Four-photon Rabi model with a Kerr term: can a converged truncation be trusted?

A doublet (σz = ±1, σ₊ = σ₋† = |↑⟩⟨↓|) couples to an untruncated oscillator a. In units of a's quantum,
H = a†a + σz + 0.004a†²a² + 0.004(a⁴ + a†⁴)(σ₊ + σ₋).
Among the states that H connects to |0,↓⟩ (no quanta), the lowest level seems to settle when a few are kept. Is that plateau the sector's ground energy?

Bounds are rounded outwards (lower ones down, upper ones up).

a⁴σ₊ annihilates |0,↓⟩, and a†⁴σ₊ and a†⁴σ₋ alternately generate |0,↓⟩, |4,↑⟩, |8,↓⟩, |12,↑⟩, |16,↓⟩, …. In this chain d(n) = ⟨n|H|n⟩ and β(n) = ⟨n−1|H|n⟩², counting sites from 0.
|8j,↓⟩: d(2j) = 8j − 1 + 0.004(8j)(8j−1) = 0.256j² + 7.968j − 1, β(2j) = 0.000016(8j)(8j−1)(8j−2)(8j−3).
|8j+4,↑⟩: d(2j+1) = (8j+4) + 1 + 0.004(8j+4)(8j+3) = 0.256j² + 8.224j + 5.048, β(2j+1) = 0.000016(8j+4)(8j+3)(8j+2)(8j+1).
Thus d = −1, 5.048, 7.224, 13.528, 15.96, 22.52, 25.208, 32.024, … and β = 0, 0.000384, 0.02688, 0.19008, 0.69888, 1.86048, 4.080384, 7.8624, ….

Cut after sites 1, 2, 3, 4, 6 and 8, the chain gives the upper bounds −1.00006349, −1.00006352, −1.00006352, −1.00006352, −1.00006352 and −1.00006352.

Further along, a flat wave of alternating sign has about this energy:
n | (d(n) + d(n+1))/2 | β(n+1) | β(n+2) | mean d minus both √β
2 | 10.376 | 0.19008 | 0.69888 | 9.10
4 | 19.24 | 1.86048 | 4.080384 | 15.9
10 | 48.904 | 52.128384 | 74.71872 | 33.0
20 | 108.584 | 740.928384 | 895.44576 | 51.4
40 | 266.344 | 11155.584384 | 12295.26144 | 49.8
100 | 1046.824 | 419929.920384 | 436873.40928 | −262
200 | 3371.624 | 6635879.040384 | 6769175.91168 | −1806
400 | 11861.224 | 105514394.880384 | 106571844.27648 | −8734

Far out, d grows as 0.256j² and √β as 0.256j². Put the amplitudes 1, −1, … on the 4 sites from n = 2j, which have three links between them. The energy is (Σd − 2Σ√β)/4:
j | Σd | Σ√β ≥ | energy ≤
10 | 461.28 | 89.89 | 70.4
50 | 4255.2 | 1983.01 | 72.3
100 | 13605.6 | 7805.41 | −501.3
200 | 47666.4 | 30970.21 | −3568.5
1000 | 1057432.8 | 769248.61 | −120266.1
Its leading term is (0.256 − 6·0.256/4)j² ≈ −0.128j², which tends to −∞. So H has no lower bound in this sector, and −1.00006352 is not a ground-state energy.

Longer cuts give −1.00006352 after site 60, −171.73 after site 100 and −1549 after site 200.